A lower bound worked in full for H₃SiF⁺ with Si–H1 at 2.9 Å, (3e, 3o)

The model geometry is Cs, with these bond lengths in Å: Si–F 1.58; Si–H1 1.46; Si–H2, Si–H3 1.58. Angles: H1–Si–H2 121°, H2–Si–H3 67°, H1–Si–F 119°. From there Si–H1 is set to 2.9 Å, the pieces moving rigidly. H is the Coulomb Hamiltonian of 3 electrons in the 3 natural orbitals of a ²A″ CASSCF/cc-pVDZ solution, with 11 inner orbitals (9 a′, 2 a″) kept full.

Orbitals (Cs labels; main atomic weights):
1 (a′): σ(Si–H1); H1 1s 43%, Si 3p 33%
2 (a″): σ(Si–H2, Si–H3); H2/H3 1s 66%, Si 3p 29%
3 (a′): σ*(Si–H1); H1 1s 55%, Si 3p 19%

With E_pq = Σ_σ a†_pσ a_qσ, and leaving out the constant energy of the nuclei and inner orbitals, H = Σ h_pq E_pq + ½ Σ (pq|rs)(E_pq E_rs − δ_qr E_ps). The integrals below, rounded to whole millihartrees (mEh), define this finite model, whose lower bounds say nothing about the continuum. Those not related to them by permutation symmetry are zero.
h₁₁ = −1168, h₂₂ = −1202, h₃₃ = −1073, h₁₃ = 79
(11|11) = 371, (22|22) = 443, (33|33) = 402, (11|22) = 227, (11|33) = 380, (22|33) = 224
(12|12) = 11, (13|13) = 160, (23|23) = 11
(11|13) = 30, (12|23) = −11, (13|22) = −80, (13|33) = 58

Enclose its lowest doublet energy E by a trial state and a certificate short enough to check.

Energy bounds are rounded outwards (lower ones down, upper ones up), and floors on eigenvalues and the certificate's constant are rounded down. Gaps come from the printed energies.

The determinant Φ with occupations |210⟩ has E₀ = 2h₁₁ + h₂₂ + (11|11) + 2(11|22) − (12|12) = −2724. These orthogonal functions have its spin:
E₃₁²Φ/2, with coupling to Φ (13|13) = 160, lies −2h₁₁ + 2h₃₃ − (11|11) + (33|33) − 2(11|22) + 2(22|33) + (12|12) − (23|23) = 215 above it
E₂₁E₃₂Φ, with squared norm 2 and coupling to Φ −h₁₃ − (11|13) + 2(12|23) − (13|22) = −51
On Φ and these, H − E₀ has the lower triangle [0; 160, 215; −51, −46, 75]. The coefficients 1, −0.51, 0.11 give E ≤ −2724 − 112.4298/1.2843 ≤ −2811.54. Full CI, which is numerically exact, gives E ≤ −2815.379, so the correlation energy E₀ − E is 91.379 mEh.

On 3 electrons, H is a sum over pairs of K = (h + h′)/2 + v, where h and h′ act on the pair's two electrons and v is their repulsion. A doublet has on average 1.5 singlet and 1.5 triplet pairs. Each costs at least K's lowest eigenvalue for its spin (the D condition). The normalized pair 11 has 2×(−1168)/2 + 371 = −797.0, and 12 has (−1168 − 1202)/2 + 227 ± 11. Here are K's blocks, as rounded lower triangles, each with a floor on its eigenvalues that was proved by exact elimination.
Singlet 11, 13, 22, 33: [−797.0; 98.3, −580.5; 11.0, −15.6, −759.0; 160.0, 137.9, 11.0, −671.0] ≥ −906.1
Singlet 12, 23: [−947.0; −51.5, −902.5] ≥ −980.9
Triplet 12, 23: [−969.0; 29.5, −924.5] ≥ −983.8
Triplet 13: −900.5
So E ≥ −1.5×980.9 − 1.5×983.8 ≥ −2947.1, a gap of 144% of the correlation energy.

Holes give the Q condition. The full shell has the Fock elements F₁₁ = −1168 + 371 + 2×227 − 11 + 2×380 − 160 = 246, F₂₂ = −1202 + 443 + 2×227 − 11 + 2×224 − 11 = 121, F₃₃ = −1073 + 402 + 2×380 − 160 + 2×224 − 11 = 366 and F₁₃ = 18, and the energy tr(h + F) = −2710. Its 3 holes have −F for h and the same repulsion, and form 1.5 singlet and 1.5 triplet pairs.
Singlet 11, 13, 22, 33: [125.0; 29.7, 234.0; 11.0, −15.6, 322.0; 160.0, 69.3, 11.0, 36.0] ≥ −90.1
Singlet 12, 23: [54.5; −100.0, −8.5] ≥ −81.9
Triplet 12, 23: [32.5; 78.0, −30.5] ≥ −83.2
Triplet 13: −86.0
So E ≥ −2710 − 1.5×90.1 − 1.5×86.0 ≥ −2974.2, a gap of 174%.

Subtracting squares first does better. Let γ_pq = ⟨E_pq⟩ and Γ_pq,rs = Σ_στ ⟨a†_pσ a†_qτ a_sτ a_rσ⟩ = Γ_qp,sr = Γ_rs,pq in a real state, so that ⟨H⟩ = Σ h_pq γ_pq + ½ Σ (pr|qs) Γ_pq,rs. ‖B‖² is ⟨B†B⟩ summed over any spin components, and P†_pq = a†_p↑a†_q↓ + a†_q↑a†_p↓ (one term if p = q).
s₁ = ‖P†₂₂‖² = 1 − γ₂₂ + 0.5Γ₂₂,₂₂
s₂ = ‖P†₁₁ + 0.55P†₃₃ + 0.36P†₁₃‖² = 1.5617 − 1.1296γ₁₁ − 0.4321γ₃₃ − 1.116γ₁₃ + 0.5Γ₁₁,₁₁ + 0.1296Γ₁₃,₁₃ + 0.1296Γ₁₃,₃₁ + 0.15125Γ₃₃,₃₃ + 0.72Γ₁₁,₁₃ + 0.55Γ₁₁,₃₃ + 0.396Γ₁₃,₃₃
s₃ = ‖P†₁₂ − 0.55P†₂₃‖² = 2.605 − γ₁₁ − 1.3025γ₂₂ − 0.3025γ₃₃ + 1.1γ₁₃ + Γ₁₂,₁₂ + Γ₁₂,₂₁ + 0.3025Γ₂₃,₂₃ + 0.3025Γ₂₃,₃₂ − 1.1Γ₁₂,₂₃ − 1.1Γ₁₂,₃₂

In ⟨H⟩ − 141.4s₁ − 116.6s₂ − 11s₃, these coefficients change:
constant: −141.4 − 1.5617×116.6 − 2.605×11 ≥ −352.15
γ₁₁: −1168 + 1.1296×116.6 + 11 ≈ −1025.29
γ₂₂: −1202 + 141.4 + 1.3025×11 ≈ −1046.27
γ₃₃: −1073 + 0.4321×116.6 + 0.3025×11 ≈ −1019.29
γ₁₃: 158 + 1.116×116.6 − 1.1×11 ≈ 276.03
Γ₁₁,₁₁: 185.5 − 0.5×116.6 = 127.2
Γ₁₂,₁₂: 227 − 11 = 216
Γ₁₂,₂₁: 11 − 11 = 0
Γ₁₃,₁₃: 380 − 0.1296×116.6 ≈ 364.89
Γ₁₃,₃₁: 160 − 0.1296×116.6 ≈ 144.89
Γ₂₂,₂₂: 221.5 − 0.5×141.4 = 150.8
Γ₂₃,₂₃: 224 − 0.3025×11 ≈ 220.67
Γ₂₃,₃₂: 11 − 0.3025×11 ≈ 7.67
Γ₃₃,₃₃: 201 − 0.15125×116.6 ≈ 183.36
Γ₁₁,₁₃: 60 − 0.72×116.6 ≈ −23.95
Γ₁₁,₃₃: 160 − 0.55×116.6 = 95.87
Γ₁₂,₂₃: −22 + 1.1×11 = −9.9
Γ₁₂,₃₂: −160 + 1.1×11 = −147.9
Γ₁₃,₃₃: 116 − 0.396×116.6 ≈ 69.83
Sharing each, unrounded, among its equal moments gives new integrals, and a new K.
Singlet 11, 13, 22, 33: [−770.89; 80.65, −512.51; 11.00, −15.56, −744.67; 95.87, 146.96, 11.00, −652.56] ≥ −824.62
Singlet 12, 23: [−819.78; −9.89, −804.44] ≥ −824.63
Triplet 12, 23: [−819.78; −0.01, −819.78] ≥ −819.79
Triplet 13: at least −802.29
So E ≥ −352.15 − 1.5×824.63 − 1.5×819.79 = −2818.78, a gap of 3.7%, and with the short trial state −2818.78 ≤ E ≤ −2811.54.

What each square buys, with the weights optimized afresh each time:
square | E ≥ with those up to it | E ≥ with all but it
s₁ | −2872.1 | −2886.5
s₂ | −2821.7 | −2872.1
s₃ | −2818.8 | −2821.7

A semidefinite program over all squares of aa, a†a† and a†a (DQG) certifies −2818.04 (a gap of 2.9%, in 0.01 s). Adding T1 and T2′, the sums of two squares of cubic operators whose three-electron terms cancel, gives −2815.380 (exact but for rounding).